Li₃Be¹²⁺ as a chain with a short middle bond: a lower bound from the local energy, built term by term

An electron moves around these fixed nuclei, with positions (x, y, z) in bohr:
  1: charge 4 at (0, 0, −1.073)
  2: charge 3 at (0, 0, −0.033)
  3: charge 3 at (0, 0, 0.767)
  4: charge 3 at (0, 0, 1.807)
E is the ground-state energy. In atomic units, without the constant repulsion between the nuclei, H = −∇²/2 + V, where V is the sum over the nuclei of −(charge)/(distance from the nucleus). Write Δ for ∇².
A variational calculation with many Gaussians gives E ≈ −14.44 (computed). The task is to prove a lower bound without a basis set.

Terms that are alike share a coefficient, and are written as sums:
  Σ is over all the nuclei
  Σ_A is over nucleus 1
  Σ_B is over nucleus 2
  Σ_C is over nucleus 3
  Σ_D is over nucleus 4
  Σ_K is over the pair (2, 3), 0.80 apart
  Σ_L is over the pair (1, 2), 1.0 apart
  Σ_M is over the pair (3, 4), 1.0 apart
Inside a sum, a is the electron's distance from the first nucleus and b from the second. So |∇a| = 1 and Δa = 2/a, and c = ∇a·∇b is the cosine of the angle between the directions to the two nuclei. Also r² = x² + y² + z².

The local energy of φ = exp(−S) is
  W = Hφ/φ = V + ΔS/2 − |∇S|²/2.
For any state ψ, integration by parts gives ⟨ψ|H − W|ψ⟩ = ∫|∇ψ − ψ∇φ/φ|²/2 ≥ 0, so E ≥ inf W (Barta's inequality). Here S must be finite inside the region. It may have cusps, but no kink across a surface, which would add a delta function to W. W is concave in the coefficients of S, so optimizing them is a convex problem with one constraint for each configuration, and only a few constraints are active. Adding a multiple of f to S changes W at the rate Δf/2 − ∇S·∇f. It can raise the best bound by at most its coefficient times the sum of these rates, weighted by the active constraints' Lagrange multipliers. Limits are for ε → 0⁺. Where W diverges, the constraint is that its leading coefficient is not negative, and the rates are those of that coefficient. The rates use the printed coefficients. Multipliers and optimized values are only computed. The multipliers add up to 1, apart from those where W diverges, and negligible ones are left out. “Proved” means that W ≥ the bound was verified for all configurations by interval arithmetic on boxes, with 1/r as a coordinate far away, and with each pole bounded through its coefficient. Proved bounds are rounded down, and the gaps and their percentages come from the bounds and E as printed.

Start with S = α Σ_A(a) + β Σ_B(a) + γ Σ_C(a) + δ Σ_D(a), a product of orbitals on all the nuclei. W's poles at the nuclei must not be negative, so α ≥ 4, β ≥ 3, γ ≥ 3 and δ ≥ 3. But far away all the ∇a are parallel, so |∇S|² tends to at least 169, and the best bound is only −169/2. S needs each cusp only near its own nucleus.

Each new term comes from a scan of simple ones, with additive constants sized from the variational calculation. Every candidate in turn is added, with all the coefficients roughly optimized, and one is picked by how close its bound comes to the computed E, with a penalty for a long formula. The other candidates shown are sampled afterwards, favouring those that gain, but leaving out any that beat it or nearly tie. Pairs of the candidates shown are tried too, though some may be skipped. A pair is kept only if it looks clearly better than those tried that include the term picked and have no tiny coefficient. The search also tries dropping a term that it added earlier, or changing any additive constant in it. These tries are reported only when they are adopted.

Round 1. About 340 candidates are tried for a term ηf, including these:
  f = ln(Σ(exp(−2a))), for which, with m for the sum, ∇m = Σ((−2 exp(−2a))∇a), Δm = Σ((4 − 4/a) exp(−2a)) and Δf = Δm/m − |∇m|²/m².
  f = Σ_L(ln(0.5 + (a − b)²)), Δf = Σ_L(4(a − b)/(a(0.5 + (a − b)²)) − 4(a − b)/(b(0.5 + (a − b)²)) + 4(1 − c)/(0.5 + (a − b)²) + 8(a − b)²(c − 1)/(0.5 + (a − b)²)²).
  f = Σ_C(ln(0.5 + a²)), Δf = Σ_C(6/(0.5 + a²) − 4a²/(0.5 + a²)²).
  f = Σ_L((a − b)²), Δf = Σ_L(12 − 4a/b − 4b/a − 4c).
  f = Σ_K(1/(a² + b²)), Δf = Σ_K(−12/(a² + b²)² + 8a²/(a² + b²)³ + 8b²/(a² + b²)³ + 16abc/(a² + b²)³).
With all the coefficients optimized again:
  f | best η | bound
  ln(Σ(exp(−2a))) | −2.1 | −15.2
  Σ_L(ln(0.5 + (a − b)²)) | −1.7 | −45.3
  Σ_C(ln(0.5 + a²)) | no gain (meaning under about 1% of what is left to gain)
  Σ_L((a − b)²) | −1.1 | −45.3
  Σ_K(1/(a² + b²)) | no gain
Keep ln(Σ(exp(−2a))), so that S = α Σ_A(a) + β Σ_B(a) + γ Σ_C(a) + δ Σ_D(a) + η ln(Σ(exp(−2a))).
With η = −2.13, δ = −0.1, γ = 0.2, β = −0.02 and α = 0.37, E ≥ −15.2 is proved, which leaves a gap of 0.76 to the computed E.
At the optimum, the active constraints are:
  (1) (0.27, 0, 0.03), 0.28 from nucleus 2: multiplier 0.85
  (2) (0, 0, −1.21), 0.14 from nucleus 1: multiplier 0.09
  (3) (0.34, 0, 0.84), 0.35 from nucleus 3: multiplier 0.06

Round 2. About 330 candidates are tried for a term ζf, including these:
  f = √(0.5 + r²), Δf = 3/√(0.5 + r²) − r²/((0.5 + r²)√(0.5 + r²)).
  f = ln(0.5 Σ_A(exp(−5a)) + Σ_B(exp(−5a)) + Σ_C(exp(−5a)) + Σ_D(exp(−5a))).
  f = Σ_B(1/(0.05 + a²)), Δf = Σ_B(8a²/(0.05 + a²)³ − 6/(0.05 + a²)²).
  f = Σ_A(a²/(1 + a)), Δf = Σ_A(6/(1 + a) − 6a/(1 + a)² + 2a²/(1 + a)³).
  f = ln(Σ_A(exp(−8a)) + Σ_B(exp(−8a)) + Σ_C(exp(−8a)) + 0.03 Σ_D(exp(−8a))).
  f = z²/(0.5 + r²)², Δf = 2/(0.5 + r²)² − 28z²/(0.5 + r²)³ + 24r²z²/(0.5 + r²)⁴.
  f = Σ_L(a/(0.5 + b)), Δf = Σ_L(2/(a(0.5 + b)) − 2a/(b(0.5 + b)²) − 2c/(0.5 + b)² + 2a/(0.5 + b)³).
With all the coefficients optimized again:
  f | rates at (1), (2), (3) | weighted sum | best ζ | bound
  √(0.5 + r²) | 0.74, −3.3, −0.88 | 0.28 | 1.1 | −14.91
  ln(0.5 Σ_A(exp(−5a)) + Σ_B(exp(−5a)) + Σ_C(exp(−5a)) + Σ_D(exp(−5a))) | −0.52, −13, 4.4 | −1.3 | −0.11 | −15.05
  Σ_B(1/(0.05 + a²)) | 74, 5.8, 6.1 | 64 | 0.0033 | −15.08
  Σ_A(a²/(1 + a)) | −0.0344, 1.27, −1.12 | 0.018 | no gain
  ln(Σ_A(exp(−8a)) + Σ_B(exp(−8a)) + Σ_C(exp(−8a)) + 0.03 Σ_D(exp(−8a))) | −2.4, −21, 5.7 | −3.6 | −0.031 | −15.08
  z²/(0.5 + r²)² | 2.9, 0.73, 0.050 | 2.5 | 0.11 | −14.94
  Σ_L(a/(0.5 + b)) | 0.65, 1.4, 0.51 | 0.71 | 0.053 | −15.16
Keep √(0.5 + r²), so that S = α Σ_A(a) + β Σ_B(a) + γ Σ_C(a) + δ Σ_D(a) + η ln(Σ(exp(−2a))) + ζ√(0.5 + r²).
With ζ = 1, η = −2.43, δ = 0.05, γ = −0.44, β = −0.55 and α = −0.18, E ≥ −14.93 is proved, which leaves a gap of 0.49.
At the optimum, the active constraints are:
  (1) (0.29, 0, 0.72), 0.29 from nucleus 3: multiplier 0.54
  (2) (0.51, 0, 0.01), 0.51 from nucleus 2: multiplier 0.23
  (3) (0.17, 0, −1.09), 0.17 from nucleus 1: multiplier 0.16
  (4) (0, 0, 0.07), 0.10 from nucleus 2: multiplier 0.07

Round 3. About 320 candidates are tried for a term κf, including these:
  f = ln(0.03 Σ_A(exp(−2a)) + Σ_B(exp(−2a)) + Σ_C(exp(−2a)) + Σ_D(exp(−2a))).
  f = Σ_K(ln(a + b)), Δf = Σ_K(2/(a(a + b)) + 2/(b(a + b)) − 2(1 + c)/(a + b)²).
  f = Σ_D(√(0.5 + a²)), Δf = Σ_D(3/√(0.5 + a²) − a²/((0.5 + a²)√(0.5 + a²))).
  f = Σ_C(ln(1 + a)), Δf = Σ_C(2/(a(1 + a)) − 1/(1 + a)²).
  f = Σ_M(ab/(0.1 + a + b)), Δf = Σ_M(2a/(b(0.1 + a + b)) + 2b/(a(0.1 + a + b)) + 2c/(0.1 + a + b) − 2a(2 + c)/(0.1 + a + b)² − 2b(2 + c)/(0.1 + a + b)² + 4ab(1 + c)/(0.1 + a + b)³).
  f = Σ_L(ab/(a + b)), Δf = Σ_L(2a/(b(a + b)) + 2b/(a(a + b)) + 2c/(a + b) − 2a(2 + c)/(a + b)² − 2b(2 + c)/(a + b)² + 4ab(1 + c)/(a + b)³).
  f = ln(Σ_A(exp(−4a)) + 1.5 Σ_B(exp(−4a)) + Σ_C(exp(−4a)) + Σ_D(exp(−4a))).
With all the coefficients optimized again:
  f | rates at (1), (2), (3), (4) | weighted sum | best κ | bound
  ln(0.03 Σ_A(exp(−2a)) + Σ_B(exp(−2a)) + Σ_C(exp(−2a)) + Σ_D(exp(−2a))) | 0.49, 3.2, 1.3, −11 | 0.44 | 0.19 | −14.86
  Σ_K(ln(a + b)) | −0.78, −2.5, −0.81, 14 | −0.15 | no gain
  Σ_D(√(0.5 + a²)) | 0.27, −0.56, −0.95, 2.7 | 0.054 | 1.6 | −14.87
  Σ_C(ln(1 + a)) | −0.092, −0.68, −0.38, 2.1 | −0.12 | −2.1 | −14.82
  Σ_M(ab/(0.1 + a + b)) | −0.16, −0.58, −0.50, 2.1 | −0.15 | −0.28 | −14.90
  Σ_L(ab/(a + b)) | −0.085, −1.0, 0.76, 5.6 | 0.24 | 0.17 | −14.89
  ln(Σ_A(exp(−4a)) + 1.5 Σ_B(exp(−4a)) + Σ_C(exp(−4a)) + Σ_D(exp(−4a))) | 1.1, 6.9, −6.3, −26 | −0.65 | −0.14 | −14.85
Keep Σ_C(ln(1 + a)), so that S = α Σ_A(a) + β Σ_B(a) + γ Σ_C(a) + δ Σ_D(a) + η ln(Σ(exp(−2a))) + ζ√(0.5 + r²) + κ Σ_C(ln(1 + a)).
With κ = −2, ζ = 0.9, η = −2.58, δ = −0.7, γ = 1.23, β = −0.77 and α = −0.41, E ≥ −14.84 is proved, which leaves a gap of 0.40.

Round 4. About 310 candidates are tried for a term νf, including these:
  f = ln(Σ_A(exp(−3a)) + 1.5 Σ_B(exp(−3a)) + Σ_C(exp(−3a)) + Σ_D(exp(−3a))).
  f = ln(Σ_A(exp(−8a)) + Σ_B(exp(−8a)) + 0.2 Σ_C(exp(−8a)) + Σ_D(exp(−8a))).
  f = ln(Σ_A(exp(−3a)) + Σ_B(exp(−3a)) + 0.5 Σ_C(exp(−3a)) + Σ_D(exp(−3a))).
  f = ln(Σ_A(exp(−3a)) + Σ_B(exp(−3a)) + 2 Σ_C(exp(−3a)) + Σ_D(exp(−3a))).
With all the coefficients optimized again:
  f | best ν | bound
  ln(Σ_A(exp(−3a)) + 1.5 Σ_B(exp(−3a)) + Σ_C(exp(−3a)) + Σ_D(exp(−3a))) | −0.54 | −14.71
  ln(Σ_A(exp(−8a)) + Σ_B(exp(−8a)) + 0.2 Σ_C(exp(−8a)) + Σ_D(exp(−8a))) | −0.026 | −14.72
  ln(Σ_A(exp(−3a)) + Σ_B(exp(−3a)) + 0.5 Σ_C(exp(−3a)) + Σ_D(exp(−3a))) | −0.33 | −14.66
  ln(Σ_A(exp(−3a)) + Σ_B(exp(−3a)) + 2 Σ_C(exp(−3a)) + Σ_D(exp(−3a))) | no gain
Keep ln(Σ_A(exp(−3a)) + Σ_B(exp(−3a)) + 0.5 Σ_C(exp(−3a)) + Σ_D(exp(−3a))), so that S = α Σ_A(a) + β Σ_B(a) + γ Σ_C(a) + δ Σ_D(a) + η ln(Σ(exp(−2a))) + ζ√(0.5 + r²) + κ Σ_C(ln(1 + a)) + ν ln(Σ_A(exp(−3a)) + Σ_B(exp(−3a)) + 0.5 Σ_C(exp(−3a)) + Σ_D(exp(−3a))).
With ν = −0.33, κ = −2.07, ζ = 0.8, η = −1.975, δ = −0.634, γ = 1.43, β = −0.82 and α = −0.3, E ≥ −14.67 is proved, which leaves a gap of 0.23.
At the optimum, the active constraints with the largest multipliers, apart from those where W diverges, are:
  (1) (0.43, 0, −0.1), 0.44 from nucleus 2: multiplier 0.45
  (2) (0.24, 0, −1.08), 0.24 from nucleus 1: multiplier 0.13
  (3) (0, 0, 0.48), 0.29 from nucleus 3: multiplier 0.13
  (4) (0.4, 0, 0.7), 0.41 from nucleus 3: multiplier 0.12

Round 5. About 300 candidates are tried for a term τf, including these:
  f = Σ_K((a − b)²/(a + b)²), Δf = Σ_K(4(a − b)/(a(a + b)²) − 4(a − b)/(b(a + b)²) + 4(1 − c)/(a + b)² − 4(a − b)²/(a(a + b)³) − 4(a − b)²/(b(a + b)³) + 12(1 + c)(a − b)²/(a + b)⁴).
  f = ln(Σ_A(exp(−2a)) + Σ_B(exp(−2a)) + Σ_C(exp(−2a)) + 0.1 Σ_D(exp(−2a))).
  f = Σ_M((a − b)²), Δf = Σ_M(12 − 4a/b − 4b/a − 4c).
  f = Σ_D(a²/(1 + a)), Δf = Σ_D(6/(1 + a) − 6a/(1 + a)² + 2a²/(1 + a)³).
  f = Σ_M((a − b)³), Δf = Σ_M(−6a²/b + 30a + 6b²/a − 30b − 12ac + 12bc).
With all the coefficients optimized again:
  f | best τ | bound
  Σ_K((a − b)²/(a + b)²) | no gain
  ln(Σ_A(exp(−2a)) + Σ_B(exp(−2a)) + Σ_C(exp(−2a)) + 0.1 Σ_D(exp(−2a))) | −0.79 | −14.628
  Σ_M((a − b)²) | 0.15 | −14.636
  Σ_D(a²/(1 + a)) | −0.50 | −14.656
  Σ_M((a − b)³) | −0.038 | −14.650
Keep ln(Σ_A(exp(−2a)) + Σ_B(exp(−2a)) + Σ_C(exp(−2a)) + 0.1 Σ_D(exp(−2a))), so that S = α Σ_A(a) + β Σ_B(a) + γ Σ_C(a) + δ Σ_D(a) + η ln(Σ(exp(−2a))) + ζ√(0.5 + r²) + κ Σ_C(ln(1 + a)) + ν ln(Σ_A(exp(−3a)) + Σ_B(exp(−3a)) + 0.5 Σ_C(exp(−3a)) + Σ_D(exp(−3a))) + τ ln(Σ_A(exp(−2a)) + Σ_B(exp(−2a)) + Σ_C(exp(−2a)) + 0.1 Σ_D(exp(−2a))).
With τ = −0.8, ν = −0.36, κ = −2.1, ζ = 0.7, η = −1.1, δ = −0.59, γ = 1.47, β = −0.81 and α = −0.245, E ≥ −14.634 is proved, which leaves a gap of 0.19.
At the optimum, the active constraints with the largest multipliers are:
  (1) (0.248, 0, −1.078), 0.25 from nucleus 1: multiplier 0.45
  (2) (0.46, 0, 0.78), 0.46 from nucleus 3: multiplier 0.17
  (3) (0, 0, 0.42), 0.35 from nucleus 3: multiplier 0.17
  (4) (0.21, 0, −0.17), 0.25 from nucleus 2: multiplier 0.11

Round 6. About 300 candidates are tried for a term ξf, including these:
  f = Σ_L(ln(0.2 + (a − b)²)), Δf = Σ_L(4(a − b)/(a(0.2 + (a − b)²)) − 4(a − b)/(b(0.2 + (a − b)²)) + 4(1 − c)/(0.2 + (a − b)²) + 8(a − b)²(c − 1)/(0.2 + (a − b)²)²).
  f = Σ_L(ab/(a + b)).
  f = Σ_M(ln(0.5 + (a − b)²)), Δf = Σ_M(4(a − b)/(a(0.5 + (a − b)²)) − 4(a − b)/(b(0.5 + (a − b)²)) + 4(1 − c)/(0.5 + (a − b)²) + 8(a − b)²(c − 1)/(0.5 + (a − b)²)²).
  f = Σ_K(1/(a² + b²)).
  f = ln(Σ_A(exp(−8a)) + Σ_B(exp(−8a)) + Σ_C(exp(−8a)) + 30 Σ_D(exp(−8a))).
  f = Σ_M(ln(0.05 + (a − b)²)), Δf = Σ_M(4(a − b)/(a(0.05 + (a − b)²)) − 4(a − b)/(b(0.05 + (a − b)²)) + 4(1 − c)/(0.05 + (a − b)²) + 8(a − b)²(c − 1)/(0.05 + (a − b)²)²).
  f = Σ_K(ln(a + b)).
With all the coefficients optimized again:
  f | best ξ | bound
  Σ_L(ln(0.2 + (a − b)²)) | −0.029 | −14.582
  Σ_L(ab/(a + b)) | no gain
  Σ_M(ln(0.5 + (a − b)²)) | no gain
  Σ_K(1/(a² + b²)) | −0.0044 | −14.607
  ln(Σ_A(exp(−8a)) + Σ_B(exp(−8a)) + Σ_C(exp(−8a)) + 30 Σ_D(exp(−8a))) | no gain
  Σ_M(ln(0.05 + (a − b)²)) | −0.022 | −14.623
  Σ_K(ln(a + b)) | 0.063 | −14.611
Keep Σ_L(ln(0.2 + (a − b)²)), so that S = α Σ_A(a) + β Σ_B(a) + γ Σ_C(a) + δ Σ_D(a) + η ln(Σ(exp(−2a))) + ζ√(0.5 + r²) + κ Σ_C(ln(1 + a)) + ν ln(Σ_A(exp(−3a)) + Σ_B(exp(−3a)) + 0.5 Σ_C(exp(−3a)) + Σ_D(exp(−3a))) + τ ln(Σ_A(exp(−2a)) + Σ_B(exp(−2a)) + Σ_C(exp(−2a)) + 0.1 Σ_D(exp(−2a))) + ξ Σ_L(ln(0.2 + (a − b)²)).
With ξ = −0.03, τ = −0.8, ν = −0.33, κ = −1.7, ζ = 0.7, η = −1.055, δ = −0.42, γ = 1.13, β = −0.713 and α = −0.145, E ≥ −14.586 is proved, which leaves a gap of 0.15.

In all, S = −0.145 Σ_A(a) − 0.713 Σ_B(a) + 1.13 Σ_C(a) − 0.42 Σ_D(a) − 1.055 ln(Σ(exp(−2a))) + 0.7√(0.5 + r²) − 1.7 Σ_C(ln(1 + a)) − 0.33 ln(Σ_A(exp(−3a)) + Σ_B(exp(−3a)) + 0.5 Σ_C(exp(−3a)) + Σ_D(exp(−3a))) − 0.8 ln(Σ_A(exp(−2a)) + Σ_B(exp(−2a)) + Σ_C(exp(−2a)) + 0.1 Σ_D(exp(−2a))) − 0.03 Σ_L(ln(0.2 + (a − b)²))
gives E ≥ −14.586. The gap is 1.0% of the binding energy, −E.